Raising a lower bound with dressed operators: one C–H σ bond and one Na–C σ bond of methylsodium with its C–H5 bond stretched to 2.05 Å

Methylsodium (CH₃Na, SMILES [Na]C), with its C–H5 bond stretched from 1.09 to 2.05 Å. Bond lengths in Å: Na–C 2.33. We keep 4 electrons in 4 localized RHF/cc-pVDZ orbitals, and freeze the other 16. Filled in the mean field: 1 = σ(Na–C), 2 = σ(C–H5). Empty: 3 = σ*(Na–C), 4 = σ*(C–H5).

Let a_p and b_p remove an up and a down electron from orbital p, and E_pq = a_p†a_q + b_p†b_q. Then H = Σ h_pq E_pq + ½ Σ (pq|rs) (E_pq E_rs − δ_qr E_ps) is defined by these rounded integrals, with h_pq = h_qp and (pq|rs) = (qp|rs) = (rs|pq). Any others are set to zero. That can drop small repulsion integrals, apart from their mean field, which we add to h. With that and the rounding, this H is only a model of the active space. Energies are in millihartree.
h11 = −1507, h22 = −1295, h33 = −753, h44 = −1259, h12 = −86, h13 = 178, h14 = −47, h23 = 25, h24 = −147, h34 = 34
(11|11) = 556, (11|22) = 296, (11|33) = 287, (11|44) = 416, (22|22) = 436, (22|33) = 199, (22|44) = 420, (33|33) = 217, (33|44) = 237, (44|44) = 511
(12|12) = 16, (13|13) = 50, (14|14) = 37, (23|23) = 5, (24|24) = 136, (34|34) = 8
(11|12) = 12, (11|13) = −101, (11|23) = −10, (11|24) = 111, (11|34) = −6, (22|12) = 21, (22|13) = −40, (22|14) = 26, (22|23) = −11, (22|24) = −52, (22|34) = 8, (33|12) = 4, (33|13) = −18, (33|23) = −5, (33|24) = 37, (33|34) = −3, (44|12) = 19, (44|13) = −82, (44|14) = 19, (44|23) = −15, (44|24) = 43, (44|34) = 3
(12|13) = −5, (12|14) = 23, (12|23) = −2, (12|24) = 5, (12|34) = −7, (13|14) = −4, (13|24) = −34, (13|34) = 2, (14|23) = −5, (14|34) = −12, (23|24) = 3, (23|34) = 2, (24|34) = −14

E₀ is the lowest energy of this finite-basis H for N↑ = 2 up and N↓ = 2 down electrons. Write u_p = a_p†a_p and d_p = b_p†b_p for the occupations. ⟨H⟩ is linear in the moments, the expectation values of normal-ordered products, which make up the reduced density matrices (RDMs). As H is real, we can take the state to be real, so that a product and its adjoint have the same moment. We also average every state over exchanging up and down, so that ⟨d1⟩ = ⟨u1⟩ and so on. Minimizing ⟨H⟩ over all values of the moments that meet a chosen set of necessary conditions is a semidefinite program, and gives a lower bound (the variational 2-RDM method, or bootstrap).

The N-representability conditions that we impose are:
- Sum rules: ⟨(N↑ − 2)X⟩ = ⟨(N↓ − 2)X⟩ = 0, where X is 1, a_p†a_q or b_p†b_q.
- Box bounds: a product of occupations has a moment between 0 and 1, and any other moment is within ±0.5.
- ⟨A†A⟩ ≥ 0 for each single operator A that is a product of one or two creators or annihilators.
- The square O†O has ⟨O†O⟩ ≥ 0 for every real combination O of the operators in a chosen basis, so that their moment matrix ⟨A†B⟩ is positive semidefinite. It has a block for each way of changing N↑ and N↓, up to exchanging them: a†a (with b†b and 1), a†b, aa, ba, a†a†, a†b†, a and a†. Complete blocks give the P (pair), Q (hole pair) and G (particle–hole) conditions.

This H is small enough to diagonalize, so we do that first. To make a trial state, we take the main kets of the exact lowest state, and optimize and round their amplitudes. This trial state, which we don't normalize, gives an upper bound. In its kets, pq creates the singlet pair a_p†b_q† + a_q†b_p†, and pp creates a_p†b_p†.
ψ = 100|11 22⟩ − 24|11 44⟩ + 7|11 24⟩ − 7|22 33⟩ + 6|13 24⟩ + 5|13 22⟩ − 4|22 44⟩ − 3|13 44⟩ + 3|14 23⟩ − 2|11 23⟩ + 2|33 44⟩ − |24 33⟩
Its energy is U ≈ −3503.447, and its correlation energy, counted from its first ket, is 43. The orbitals hold 1.97, 1.87, 0.03 and 0.13 electrons. By the gap we mean U minus the lower bound, and by a gain or loss a rise or fall of the lower bound. We also solve with complete blocks beforehand, and use that bound and E₀ to judge our progress and decide when to stop.

We start with these operators in the basis:
Complete blocks: aa, ba, a†a†, a†b†
The bound is then −3576.0.

The solver's cost grows with the size of the moment matrix, so here we add dressed operators: fixed combinations of up to 7 terms, each of which takes only one row. To find candidates, we take the matrix that each block would have if it were complete, as 1 − θ times its value at the minimizer plus θ times its value in ψ. We search it for small submatrices with a negative eigenvalue, and round the lowest eigenvectors of the most promising. There are three ways to use each: imposing only its own square, adding it to the basis as one operator, so that it can mix with the others in its block, and adding each of its terms separately. Each way includes the one before. At each step we try each candidate as one operator, and keep the one that gains most. Afterwards we compare the three ways for the winner and a random sample of the others. Choices are made before rounding, and ties or very near ties are broken arbitrarily. Gains, losses and computed bounds follow from the rounded gaps, so a very small gain or loss shows as zero. Moments, matrix entries, weights and other diagnostics are each rounded from unrounded values, so they can disagree in the last digits, or show as zero when small. Numbers are computed in floating point unless they are called proved. Proved bounds are rounded outwards, and the windows between them come from the printed numbers, as do percentages. By the minimizer we mean the optimal moments, taken near their analytic centre if they aren't unique.

The dual solution is a certificate: it writes ⟨H⟩ as the bound plus nonnegative terms, such as weighted squares. A term's slack is its value in ψ, so the slacks add up to the gap and show where the bound, or ψ, falls short. In a tight certificate, an operator's square can therefore have a large weight only if the operator nearly annihilates ψ. A certificate's split into squares isn't unique, so squares that we quote in different places can come from different splits. If a square averages to −v at the minimizer, forcing it up to zero should raise the bound by about kv²/2, where k is its stiffness. A new operator often gains more than that, since it allows other squares too. One extra solve gives the stiffness of every square: 1/k = gᵀ(∇²Φ)⁻¹g, where g is the gradient of that average with respect to the independent moments, and Φ = −μ Σ log det is the interior-point solver's barrier, summed over the blocks and scalar inequalities, at the central path's point with μ = gap/200.

Step 1. The gap is 72.6. We try 12 candidates, and show 6.
Slack in each block or other part of the certificate, leaving out any that rounds to zero: single operators 4, aa 13, ba 25, a†a† 13, a†b† 18.
The off-diagonal moments that lower the minimizer's energy most, relative to ψ, are ⟨d1a1†a3⟩ = 0.20 (0.06 in ψ; coefficient −404 in ⟨H⟩, counting every term with this moment), ⟨a1†b2†b4a3⟩ = 0.33 (0.05 in ψ; coefficient −136 in ⟨H⟩), ⟨a1†a2†a4a3⟩ = 0.31 (0.03 in ψ; coefficient −116 in ⟨H⟩) and ⟨a2†a4⟩ = 0.09 (0.05 in ψ; coefficient −588 in ⟨H⟩).
The minimizer has ⟨u1d1⟩ = 0.799 (0.98 in ψ), ⟨u1⟩ = 0.863 (0.99 in ψ), ⟨u2d2⟩ = 0.833 (0.93 in ψ), ⟨u2⟩ = 0.871, ⟨u1u2⟩ = 0.849 and ⟨u1d2⟩ = 0.862. For O = u1 − u2 + d1 − d2,
⟨O†O⟩ = 2⟨u1⟩ + 2⟨u2⟩ − 4⟨u1u2⟩ + 2⟨u1d1⟩ − 4⟨u1d2⟩ + 2⟨u2d2⟩ = 1.726 + 1.742 − 3.396 + 1.598 − 3.448 + 1.666 = −0.112, against 0.25 in ψ.
θ | O | ⟨O†O⟩ | in ψ | k | kv²/2 | gain from its square | as one operator | as separate terms
0.7 | b1†b3 − 0.9 a2†a4 − 0.9 b2†b4 − 0.4 a4†a2 + 0.3 a3†a1 − 0.3 b4†b2 + 0.2 b3†b1 | −0.85 | 0.078 | 210 | 76 | 40.5 | 40.5 | 43.0
0.7 | b2†b4 − 0.9 b1†b3 + 0.4 a4†a2 − 0.2 a3†a1 | −0.28 | 0.024 | 220 | 8.6 | 9.4 | 9.4 | 10.9
0 | b2†b4 − 0.9 b1†b3 − 0.5 a3†a1 + 0.5 a4†a2 | −0.47 | 0.20 | 96 | 11 | 10.6 | 10.6 | 10.9
0 | b1†b3 − 0.3 a4†a2 − 0.3 b4†b2 | −0.090 | 0.13 | 1000 | 4.1 | 7.0 | 7.0 | 7.1
0 | u1 − u2 + d1 − d2 | −0.11 | 0.25 | 62 | 0.4 | 1.1 | 1.1 | 1.1
0.7 | a4†b3 + 0.7 a1†b2 + 0.4 a2†b3 − 0.3 a1†b4 − 0.3 a3†b3 + 0.2 a1†b3 + 0.2 a4†b4 | −0.035 | 0.0087 | 520 | 0.3 | 0.5 | 0.5 | 0.7
We keep b1†b3 − 0.9 a2†a4 − 0.9 b2†b4 − 0.4 a4†a2 + 0.3 a3†a1 − 0.3 b4†b2 + 0.2 b3†b1. To see why a2†a4 and b4†b2 go together, note that a2†a4|11 44⟩ = b4†b2|11 22⟩. These kets have amplitudes −24 and 100 in ψ, so they cancel in a2†a4 + 0.24 b4†b2. Its square averages to 0.010 in ψ, against 0.063 for a2†a4 alone.

Step 2. The gap is 32.1. We try 9 candidates, and show 4.
The minimizer has ⟨d1a2†a4⟩ = −0.09 (0.05 in ψ; coefficient 444 in ⟨H⟩), ⟨u2⟩ = 0.78 (0.94 in ψ), ⟨u4⟩ = 0.22, ⟨u1d2⟩ = 0.78, ⟨u1d4⟩ = 0.15 and ⟨a2†a4⟩ = 0.06. For O = a1†b2 − 0.8 a1†b4,
⟨O†O⟩ = [⟨u2⟩ − ⟨u1d2⟩] + 0.64[⟨u4⟩ − ⟨u1d4⟩] − 1.6[⟨a2†a4⟩ − ⟨d1a2†a4⟩] = 0.000 + 0.045 − 0.240 = −0.195, against 0.009 in ψ.
θ | O | ⟨O†O⟩ | in ψ | k | kv²/2 | gain from its square | as one operator | as separate terms
0.7 | a1†a3 − b2†b4 + 0.8 d2 − 0.7 u1 + 0.6 u2 − 0.6 d1 − 0.3 a4†a2 | −0.92 | 0.088 | 39 | 17 | 14.6 | 22.3 | 24.7
0 | a1†b2 − 0.8 a1†b4 | −0.20 | 0.009 | 450 | 9.0 | 8.4 | 8.4 | 9.1
0.7 | a4†b3 + 0.8 a2†b3 + 0.3 a1†b3 − 0.3 a3†b3 | −0.24 | 0.008 | 340 | 10 | 8.4 | 8.4 | 9.5
0 | a1†b2 + 0.9 a3†b4 | −0.19 | 0.067 | 290 | 5.2 | 5.3 | 5.3 | 5.7
We keep a1†a3 − b2†b4 + 0.8 d2 − 0.7 u1 + 0.6 u2 − 0.6 d1 − 0.3 a4†a2. Note that b2†b4|11 44⟩ = a4†a2|11 22⟩. These kets have amplitudes −24 and 100 in ψ, so they cancel in b2†b4 + 0.24 a4†a2. Its square averages to 0.010 in ψ, against 0.063 for b2†b4 alone.

Step 3. The gap is 9.79. We try 10 candidates, and show 5.
Terms with most slack, taking at most one from each block: the square of b2†b4 − 0.6 b1†b3 + 0.54 a2†a4 − 0.46 a1†a3 + … with weight 119 has 3.4; the square of a1†b1† − 0.82 a1†b4† − 0.82 a4†b1† − 0.32 a1†b2† + … with weight 84 has 1.0; the square of b3a3 + 0.73 b3a1 + 0.73 b1a3 − 0.48 b4a3 + … with weight 48 has 0.7.
The minimizer has ⟨a1†a2†a4a3⟩ = 0.058 (0.026 in ψ; coefficient −116 in ⟨H⟩) and ⟨a1†b1†b3a3⟩ = −0.11 (−0.07 in ψ; coefficient 100 in ⟨H⟩). For A = a2†a4, B = b1†b3, C = b4†b2 and D = a3†a1,
⟨A†A⟩ = ⟨u4⟩ − ⟨u2u4⟩ = 0.053
⟨A†B⟩ = ⟨a1†b4†b2a3⟩ = −0.002, ⟨B†B⟩ = ⟨u3⟩ − ⟨u1u3⟩ = 0.017
⟨A†C⟩ = ⟨a2†b2†b4a4⟩ = −0.218, ⟨B†C⟩ = ⟨a1†a2†a4a3⟩ = 0.058, ⟨C†C⟩ = ⟨u2⟩ − ⟨u2u4⟩ = 0.95
⟨A†D⟩ = ⟨a1†a2†a4a3⟩ = 0.058, ⟨B†D⟩ = ⟨a1†b1†b3a3⟩ = −0.111, ⟨C†D⟩ = ⟨a1†b4†b2a3⟩ = 0.00, ⟨D†D⟩ = ⟨u1⟩ − ⟨u1u3⟩ = 0.98
So O = A − B + 0.3C − 0.2D has ⟨O†O⟩ = −0.035, against 0.022 in ψ.
θ | O | ⟨O†O⟩ | in ψ | k | kv²/2 | gain from its square | as one operator | as separate terms
0 | a1†a3 − b2†b4 − 0.3 a4†a2 − 0.3 b1†b3 + 0.2 b3†b1 − 0.2 d4 | −0.044 | 0.018 | 230 | 0.22 | 0.25 | 0.57 | 2.37
0 | a2†a4 − b1†b3 + 0.3 b4†b2 − 0.2 a3†a1 | −0.035 | 0.022 | 310 | 0.19 | 0.21 | 1.68 | 2.27
0.7 | a2†a4 − 0.9 b1†b3 − 0.7 b2†b4 + 0.6 a1†a3 + 0.2 b4†b2 − 0.13 a4†a2 − 0.1 a3†a1 | −0.054 | 0.0051 | 150 | 0.22 | 0.25 | 0.64 | 2.42
0.7 | b1†b3 − 0.9 a2†a4 − 0.5 a1†a3 − 0.2 b4†b2 + 0.1 a3†a1 | −0.033 | 0.0059 | 420 | 0.23 | 0.27 | 1.97 | 2.28
0.7 | a1†b3 − a2†b4 + 0.3 a4†b2 − 0.1 a3†b1 | −0.040 | 0.0015 | 260 | 0.21 | 0.28 | 0.28 | 0.33
We keep b1†b3 − 0.9 a2†a4 − 0.5 a1†a3 − 0.2 b4†b2 + 0.1 a3†a1. Note that b1†b3|22 33⟩ = a3†a1|11 22⟩. These kets have amplitudes −7 and 100 in ψ, so they cancel in b1†b3 + 0.07 a3†a1. Its square averages to 0.0073 in ψ, against 0.012 for b1†b3 alone.

Step 4. The gap is 7.82. We try 10 candidates, and show 4.
Off the diagonal, the energy is lowered most by ⟨d1a1†a3⟩ = 0.074 (0.058 in ψ; coefficient −404 in ⟨H⟩), ⟨d4a1†a3⟩ = 0.022 (0.010 in ψ; coefficient −328 in ⟨H⟩), ⟨a2†b2†b4a4⟩ = −0.237 (−0.224 in ψ; coefficient 272 in ⟨H⟩) and ⟨a1†b1†b3a3⟩ = −0.102 (−0.070 in ψ; coefficient 100 in ⟨H⟩).
The minimizer has ⟨a3†b4†b3a4⟩ = 0.014 (0.003 in ψ; coefficient 16 in ⟨H⟩) and ⟨u4d4⟩ = 0.066 (0.056 in ψ). For A = a4†b4, B = a3†b3 and C = a4†b2,
⟨A†A⟩ = ⟨u4⟩ − ⟨u4d4⟩ = 0.007
⟨A†B⟩ = −⟨a3†b4†b3a4⟩ = −0.014, ⟨B†B⟩ = ⟨u3⟩ − ⟨u3d3⟩ = 0.011
⟨A†C⟩ = ⟨a2†a4⟩ − ⟨d4a2†a4⟩ = 0.072, ⟨B†C⟩ = −⟨a2†b3†b4a3⟩ = 0.00, ⟨C†C⟩ = ⟨u2⟩ − ⟨u2d4⟩ = 0.92
So O = A + 0.7B − 0.1C has ⟨O†O⟩ = −0.012, against 0.0048 in ψ.
θ | O | ⟨O†O⟩ | in ψ | k | kv²/2 | gain from its square | as one operator | as separate terms
0 | b2†b3 − 0.7 a2†a1 + 0.7 a2†a3 + 0.7 a4†a3 + 0.4 b1†b2 − 0.3 b2†b1 − 0.1 a4†a1 | −0.026 | 0.017 | 350 | 0.12 | 0.11 | 0.14 | 0.42
0.7 | a2†a3 + 0.8 b2†b3 + 0.5 b4†b3 − 0.3 b2†b1 − 0.2 a2†a1 − 0.05 b4†b1 + 0.04 u1 | −0.014 | 0.0031 | 1300 | 0.13 | 0.17 | 0.24 | 0.46
0 | a1†b3 + 0.6 a2†b2 − 0.6 a2†b4 + 0.5 a4†b4 + 0.2 a4†b2 − 0.1 a3†b1 | −0.031 | 0.0020 | 210 | 0.10 | 0.07 | 0.07 | 0.10
0 | a4†b4 + 0.7 a3†b3 − 0.1 a4†b2 | −0.012 | 0.0048 | 820 | 0.06 | 0.09 | 0.09 | 0.10
We keep a2†a3 + 0.8 b2†b3 + 0.5 b4†b3 − 0.3 b2†b1 − 0.2 a2†a1 − 0.05 b4†b1 + 0.04 u1. Since b4†b3 takes an electron from the nearly empty σ*(Na–C), it nearly annihilates ψ, and its square averages to only 0.011 there.

Step 5. The gap is 7.58. We try 10 candidates, and show 5.
Slack by part: a†a 1.6, aa 0.4, ba 3.0, a†a† 0.5, a†b† 2.1.
The minimizer has ⟨a1†b4†b1a4⟩ = −0.007 (−0.002 in ψ; coefficient 74 in ⟨H⟩) and ⟨a1†b1†b4a4⟩ = −0.065 (−0.037 in ψ; coefficient 74 in ⟨H⟩). For A = b1†b4, B = a1†a4, C = b2†b3 and D = a4†a1,
⟨A†A⟩ = ⟨u4⟩ − ⟨u1u4⟩ = 0.0080
⟨A†B⟩ = ⟨a1†b4†b1a4⟩ = −0.0073, ⟨B†B⟩ = ⟨u4⟩ − ⟨u1u4⟩ = 0.008
⟨A†C⟩ = −⟨a1†a3†a4a2⟩ = 0.0007, ⟨B†C⟩ = ⟨a1†b3†b2a4⟩ = 0.0010, ⟨C†C⟩ = ⟨u3⟩ − ⟨u2u3⟩ = 0.008
⟨A†D⟩ = ⟨a1†b1†b4a4⟩ = −0.065, ⟨B†D⟩ = 0, ⟨C†D⟩ = ⟨a1†b2†b3a4⟩ = 0.056, ⟨D†D⟩ = ⟨u1⟩ − ⟨u1u4⟩ = 0.91
So O = A + 0.6B − 0.6C + 0.1D has ⟨O†O⟩ = −0.0072, against 0.0043 in ψ.
θ | O | ⟨O†O⟩ | in ψ | k | kv²/2 | gain from its square | as one operator | as separate terms
0 | b1†b4 − 0.6 b2†b3 + 0.4 a1†a4 − 0.1 a3†a4 + 0.1 a4†a1 | −0.0071 | 0.0051 | 2400 | 0.06 | 0.07 | 0.10 | 0.16
0 | b1†b4 + 0.6 a1†a4 − 0.6 b2†b3 + 0.1 a4†a1 | −0.0072 | 0.0043 | 1500 | 0.04 | 0.05 | 0.07 | 0.14
0 | a4†b4 + 0.7 a3†b3 + 0.5 a1†b3 − 0.4 a1†b1 − 0.2 a2†b4 − 0.1 a3†b1 | −0.026 | 0.0039 | 500 | 0.17 | 0.18 | 0.18 | 0.24
0.7 | a4†b4 + 0.7 a1†b3 + 0.7 a3†b3 − 0.6 a2†b4 − 0.1 a3†b1 + 0.1 a4†b2 | −0.026 | 0.0017 | 240 | 0.08 | 0.10 | 0.10 | 0.15
0 | a4†b4 + 0.7 a3†b3 − 0.2 a2†b4 | −0.011 | 0.0047 | 790 | 0.05 | 0.08 | 0.08 | 0.09
We keep a4†b4 + 0.7 a3†b3 + 0.5 a1†b3 − 0.4 a1†b1 − 0.2 a2†b4 − 0.1 a3†b1. Note that a3†b3|13 22⟩ = a3†b1|11 22⟩. These kets have amplitudes 5 and 100 in ψ, so they cancel in a3†b3 − 0.05 a3†b1. Its square averages to 0.0051 in ψ, against 0.0084 for a3†b3 alone.

Step 6. The gap is 7.40. We try 10 candidates, and show 5.
The minimizer has ⟨a1†a3⟩ = 0.067 (0.054 in ψ; coefficient 712 in ⟨H⟩) and ⟨a1†b1†b2a2⟩ = 0.018 (0.009 in ψ; coefficient 32 in ⟨H⟩). For A = a1†b2, B = a2†b3, C = a2†b1 and D = a4†b3,
⟨A†A⟩ = ⟨u2⟩ − ⟨u1d2⟩ = 0.006
⟨A†B⟩ = −⟨a1†b3†b2a2⟩ = −0.0020, ⟨B†B⟩ = ⟨u3⟩ − ⟨u2d3⟩ = 0.012
⟨A†C⟩ = −⟨a1†b1†b2a2⟩ = −0.0176, ⟨B†C⟩ = ⟨a1†a3⟩ − ⟨d2a1†a3⟩ = 0.0244, ⟨C†C⟩ = ⟨u1⟩ − ⟨u1d2⟩ = 0.055
⟨A†D⟩ = −⟨a1†b3†b2a4⟩ = −0.001, ⟨B†D⟩ = −⟨d3a2†a4⟩ = 0.001, ⟨C†D⟩ = −⟨a1†b4†b2a3⟩ = 0.011, ⟨D†D⟩ = ⟨u3⟩ − ⟨u3d4⟩ = 0.007
So O = A − B + 0.8C − 0.6D has ⟨O†O⟩ = −0.016, against 0.021 in ψ.
θ | O | ⟨O†O⟩ | in ψ | k | kv²/2 | gain from its square | as one operator | as separate terms
0 | a1†a3 + 0.7 u4 − 0.5 u1 − 0.5 d4 + 0.4 d2 − 0.1 a4†a2 + 0.1 b3†b1 | −0.029 | 0.010 | 410 | 0.17 | 0.14 | 0.33 | 0.66
0 | u4 − d4 − 0.8 b1†b3 + 0.5 a1†a3 + 0.1 b4†b2 | −0.024 | 0.016 | 150 | 0.04 | 0.04 | 0.08 | 0.42
0 | a1†b2 − a2†b3 + 0.8 a2†b1 − 0.6 a4†b3 | −0.016 | 0.021 | 740 | 0.09 | 0.11 | 0.17 | 0.20
0.7 | a1†b3 + 0.8 a1†b1 + 0.7 a2†b2 − 0.7 a4†b4 − 0.6 a3†b3 + 0.15 a4†b2 − 0.03 a3†b2 | −0.017 | 0.0052 | 270 | 0.04 | 0.04 | 0.05 | 0.11
0 | a1†b2 − 0.6 a2†b3 + 0.5 a2†b1 − 0.2 a3†b4 + 0.1 a3†b2 | −0.010 | 0.011 | 3000 | 0.15 | 0.17 | 0.17 | 0.25
We keep a1†a3 + 0.7 u4 − 0.5 u1 − 0.5 d4 + 0.4 d2 − 0.1 a4†a2 + 0.1 b3†b1. Note that d2|11 22⟩ = u1|11 22⟩. So this ket of ψ is annihilated by d2 − u1. Its square averages to 0.068 in ψ, against 0.94 for d2 alone.

Step 7. The gap is 7.07. We try 10 candidates, and show 6.
The minimizer has ⟨a1†a4†a3a2⟩ = 0.019 (0.014 in ψ; coefficient 108 in ⟨H⟩) and ⟨a1†b1†b2a2⟩ = 0.017 (0.009 in ψ; coefficient 32 in ⟨H⟩). For A = b1†b2, B = a4†a3, C = a2†a1 and D = b3†b4,
⟨A†A⟩ = ⟨u2⟩ − ⟨u1u2⟩ = 0.0134
⟨A†B⟩ = ⟨a1†b3†b4a2⟩ = 0, ⟨B†B⟩ = ⟨u3⟩ − ⟨u3u4⟩ = 0.0142
⟨A†C⟩ = ⟨a1†b1†b2a2⟩ = 0.0172, ⟨B†C⟩ = ⟨a1†a4†a3a2⟩ = 0.0193, ⟨C†C⟩ = ⟨u1⟩ − ⟨u1u2⟩ = 0.059
⟨A†D⟩ = ⟨a1†a4†a3a2⟩ = 0.0193, ⟨B†D⟩ = ⟨a3†b3†b4a4⟩ = 0.0086, ⟨C†D⟩ = ⟨a1†b3†b4a2⟩ = 0, ⟨D†D⟩ = ⟨u4⟩ − ⟨u3u4⟩ = 0.058
So O = A + 0.8B − 0.5C − 0.4D has ⟨O†O⟩ = −0.0071, against 0.018 in ψ.
θ | O | ⟨O†O⟩ | in ψ | k | kv²/2 | gain from its square | as one operator | as separate terms
0 | a1†a2 + 0.7 b4†b3 − 0.5 b2†b1 − 0.4 a3†a4 − 0.2 b3†b4 + 0.1 a3†a2 − 0.1 b4†b1 | −0.020 | 0.010 | 1600 | 0.32 | 0.28 | 0.60 | 0.81
0.7 | a4†a3 + b4†b3 − 0.5 b2†b1 − 0.4 a2†a1 + 0.3 a1†a2 − 0.08 a4†a1 − 0.08 b4†b1 | −0.016 | 0.0056 | 330 | 0.04 | 0.05 | 0.22 | 0.52
0 | b1†b2 + 0.8 a4†a3 − 0.5 a2†a1 − 0.4 b3†b4 | −0.0071 | 0.018 | 1500 | 0.04 | 0.05 | 0.25 | 0.29
0 | a1†b1 − a4†b4 + 0.8 a2†b2 + 0.1 a4†b2 | −0.015 | 0.013 | 300 | 0.03 | 0.03 | 0.05 | 0.11
0.7 | a2†b2 + 0.9 a1†b1 − 0.6 a4†b4 + 0.5 a2†b4 − 0.5 a3†b3 + 0.1 a3†b1 − 0.03 a3†b2 | −0.024 | 0.0049 | 230 | 0.07 | 0.05 | 0.07 | 0.24
0 | a1†b1 − 0.8 a4†b4 + 0.7 a2†b2 + 0.1 a3†b1 + 0.1 a4†b2 | −0.016 | 0.0082 | 400 | 0.05 | 0.05 | 0.08 | 0.14
We keep a1†a2 + 0.7 b4†b3 − 0.5 b2†b1 − 0.4 a3†a4 − 0.2 b3†b4 + 0.1 a3†a2 − 0.1 b4†b1. Since a1†a2 puts an electron into the nearly full σ(Na–C), it nearly annihilates ψ, and its square averages to only 0.012 there.

Step 8. The gap is 6.47. We try 10 candidates, and show 4.
Terms with most slack: the square of b1†b3 − 0.9 a2†a4 − 0.76 b2†b4 + 0.42 d2 + … with weight 105 has 1.7; the square of b4a4 − 0.65 b4a2 − 0.65 b2a4 + 0.36 b2a2 + … with weight 80 has 1.1.
The minimizer has ⟨u3d4⟩ = 0.0137 (0.005 in ψ), ⟨u1⟩ = 0.9781 (0.985 in ψ), ⟨u2⟩ = 0.9281 (0.935 in ψ), ⟨u3⟩ = 0.0231, ⟨u4⟩ = 0.0708, ⟨u1u3⟩ = 0.0016, ⟨u1d2⟩ = 0.9210, ⟨u1d4⟩ = 0.0581, ⟨u2u4⟩ = 0.0005 and ⟨u2d3⟩ = 0.0116. For O = u2 + u4 − d1 − d3,
⟨O†O⟩ = ⟨u2⟩ + ⟨u4⟩ + ⟨u1⟩ + ⟨u3⟩ + 2⟨u2u4⟩ − 2⟨u1d2⟩ − 2⟨u2d3⟩ − 2⟨u1d4⟩ − 2⟨u3d4⟩ + 2⟨u1u3⟩ = 2.0001 (diagonal) − 2.0046 (cross terms) = −0.0045, against 0.0066 in ψ.
θ | O | ⟨O†O⟩ | in ψ | k | kv²/2 | gain from its square | as one operator | as separate terms
0 | u2 + u4 − d1 − d3 | −0.0045 | 0.0066 | 830 | 0.01 | 0.01 | 0.17 | 0.54
0 | a4†b4 − 0.8 a1†b1 − 0.1 a4†b2 − 0.05 a3†b1 | −0.0043 | 0.0058 | 1800 | 0.02 | 0.02 | 0.04 | 0.06
0.7 | a1†b3 − a2†b4 + 0.26 a4†b2 − 0.2 a2†b2 − 0.11 a3†b1 | −0.0038 | 0.00050 | 200 | <0.01 | 0.00 | 0.00 | 0.07
0 | a1†b2 − 0.3 a3†b4 + 0.2 a2†b1 − 0.2 a2†b2 + 0.07 a3†b2 | −0.0025 | 0.0073 | 6200 | 0.02 | 0.02 | 0.05 | 0.07
We keep u2 + u4 − d1 − d3.

Step 9. The gap is 6.30. We try 9 candidates, and show 5.
The minimizer has ⟨u4d4⟩ = 0.064 (0.056 in ψ) and ⟨a1†b4†b1a4⟩ = −0.0048 (−0.0016 in ψ; coefficient 74 in ⟨H⟩). For A = a4†b4, B = a1†b1 and C = a4†b2,
⟨A†A⟩ = ⟨u4⟩ − ⟨u4d4⟩ = 0.0068
⟨A†B⟩ = −⟨a1†b4†b1a4⟩ = 0.0048, ⟨B†B⟩ = ⟨u1⟩ − ⟨u1d1⟩ = 0.0049
⟨A†C⟩ = ⟨a2†a4⟩ − ⟨d4a2†a4⟩ = 0.076, ⟨B†C⟩ = −⟨a1†b2†b1a4⟩ = 0.004, ⟨C†C⟩ = ⟨u2⟩ − ⟨u2d4⟩ = 0.92
So O = A − 0.6B − 0.1C has ⟨O†O⟩ = −0.0027, against 0.0062 in ψ.
θ | O | ⟨O†O⟩ | in ψ | k | kv²/2 | gain from its square | as one operator | as separate terms
0 | a1†a3 − 0.5 a2†a4 − 0.3 u4 − 0.2 b4†b2 + 0.13 b3†b1 | −0.0026 | 0.0036 | 1400 | <0.01 | 0.01 | 0.19 | 0.76
0 | a1†a3 + 0.9 b1†b3 + 0.5 a2†a4 + 0.5 b2†b4 − 0.2 d1 | −0.0080 | 0.011 | 700 | 0.02 | 0.02 | 0.11 | 0.57
0 | a4†b4 − 0.8 a1†b1 − 0.7 a1†b3 − 0.7 a2†b2 + 0.4 a3†b3 − 0.2 a4†b2 | −0.017 | 0.010 | 320 | 0.05 | 0.05 | 0.06 | 0.15
0.7 | a1†b3 + 0.8 a1†b1 + 0.7 a2†b2 − 0.7 a4†b4 − 0.5 a3†b3 + 0.14 a4†b2 − 0.03 a3†b2 | −0.018 | 0.0046 | 310 | 0.05 | 0.04 | 0.06 | 0.16
0 | a4†b4 − 0.6 a1†b1 − 0.1 a4†b2 | −0.0027 | 0.0062 | 3000 | 0.01 | 0.01 | 0.02 | 0.03
We keep a1†a3 − 0.5 a2†a4 − 0.3 u4 − 0.2 b4†b2 + 0.13 b3†b1.

Step 10. The gap is 6.11. We try 8 candidates, and show 5.
θ | O | ⟨O†O⟩ | in ψ | k | kv²/2 | gain from its square | as one operator | as separate terms
0 | b1†b4 + 0.75 a1†a4 − 0.7 b2†b3 − 0.5 u3 − 0.35 b1†b3 + 0.15 d4 + 0.09 a4†a1 | −0.00013 | 0.0066 | 1600 | <0.01 | 0.00 | 0.25 | 0.61
0 | a2†b2 + 0.9 a1†b1 + 0.5 a1†b3 + 0.1 a4†b2 | −0.010 | 0.0031 | 220 | 0.01 | 0.01 | 0.03 | 0.05
0.7 | a1†b3 − a2†b4 + 0.3 a4†b4 + 0.26 a4†b2 − 0.1 a3†b1 | −0.012 | 0.0004 | 270 | 0.02 | 0.03 | 0.03 | 0.15
0 | a2†b2 + 0.7 a1†b1 + 0.1 a4†b2 | −0.0031 | 0.0050 | 450 | <0.01 | 0.01 | 0.01 | 0.03
0 | a4†b4 − 0.3 a2†b4 | −0.00027 | 0.0037 | 14000 | <0.01 | 0.00 | 0.09 | 0.10
We keep b1†b4 + 0.75 a1†a4 − 0.7 b2†b3 − 0.5 u3 − 0.35 b1†b3 + 0.15 d4 + 0.09 a4†a1.

Step 11. The gap is 5.86. We try 9 candidates, and show 5.
Off the diagonal, the energy is lowered most by ⟨a2†b2†b4a4⟩ = −0.238 (−0.224 in ψ; coefficient 272 in ⟨H⟩), ⟨d1a1†a3⟩ = 0.068 (0.058 in ψ; coefficient −404 in ⟨H⟩), ⟨a1†b1†b3a3⟩ = −0.11 (−0.07 in ψ; coefficient 100 in ⟨H⟩) and ⟨a2†a4⟩ = 0.055 (0.051 in ψ; coefficient −588 in ⟨H⟩).
θ | O | ⟨O†O⟩ | in ψ | k | kv²/2 | gain from its square | as one operator | as separate terms
0.7 | a1†a4 − 0.7 a1†a2 + 0.7 b1†b2 − 0.6 b1†b4 + 0.2 a3†a4 − 0.2 b3†b4 + 0.05 b4†b1 | −0.017 | 0.0059 | 290 | 0.04 | 0.09 | 0.17 | 0.43
0 | a1†b3 − a2†b4 + 0.3 a4†b2 − 0.1 a3†b1 | −0.018 | 0.0015 | 220 | 0.04 | 0.04 | 0.04 | 0.08
0 | a1†b3 − 0.9 a2†b4 + 0.7 a1†b1 + 0.7 a2†b2 + 0.3 a4†b2 − 0.1 a3†b1 | −0.033 | 0.0052 | 120 | 0.07 | 0.07 | 0.08 | 0.21
0.7 | a1†b3 − 0.8 a2†b4 + 0.5 a1†b1 + 0.4 a2†b2 + 0.26 a4†b2 − 0.1 a3†b1 | −0.024 | 0.0029 | 210 | 0.06 | 0.06 | 0.06 | 0.21
0 | a1†b1 + 0.8 a2†b2 + 0.1 a3†b1 | −0.0077 | 0.0076 | 810 | 0.02 | 0.06 | 0.06 | 0.11
We keep a1†a4 − 0.7 a1†a2 + 0.7 b1†b2 − 0.6 b1†b4 + 0.2 a3†a4 − 0.2 b3†b4 + 0.05 b4†b1.

With 11 dressed operators, the bound is −3509.14 and the gap is 5.69. We stop here to keep the program small. The operators' squares alone would leave a gap of 15.54, and their separate terms (36 operators) would leave 4.09.
For comparison, a greedy search with up to 11 plain operators, which also adds many operators at once and prunes them, picks these, with the gap after each: a2†a4, a3†a1, a4†a2, b1†b3, b2†b4 and b4†b2 → 31.0; d3 → 19.82; u4 → 11.15; a1†a3 → 8.36; b3†b1 → 7.11; d2 → 6.86.

Completing every block, which gives all of P, Q and G, would leave a gap of 3.66. Adding the T1 and T2 conditions as well, ⟨O†O + OO†⟩ ≥ 0 for every cubic O, would leave 0.537.

The sum-of-squares certificate for the conditions that we chose, rounded to rational numbers and verified in exact arithmetic, proves E₀ ≥ −3509.14. These are some of its main squares:
weight | operator | slack
210 | a1†b1† − 0.21 a1†b3† − 0.21 a3†b1† + 0.19 a2†b2† + … | 0.3
197 | b4a4 + 0.28 b2a2 − 0.15 b4a2 − 0.15 b2a4 + … | 0.6
162 | a2†b2† − 0.52 a2†b4† − 0.52 a4†b2† + 0.17 a4†b4† + … | 0.3
112 | a2†a4 − 0.97 b1†b3 + 0.64 b2†b4 − 0.37 a1†a3 + … | 1.1
79 | a4†b1† + 0.45 a2†b1† + 0.34 a4†b2† + 0.31 a2†b3† + … | 0.5
76 | a1†b4† + 0.41 a1†b2† + 0.35 a2†b4† + 0.33 a3†b2† + … | 0.4

With the trial state, we have proved −3509.14 ≤ E₀ ≤ −3503.44, a window of 5.70, or 13% of ψ's correlation energy. Our earlier diagonalization gave E₀ ≈ −3503.98, so the lower bound is off by 5.16 and the upper by 0.54.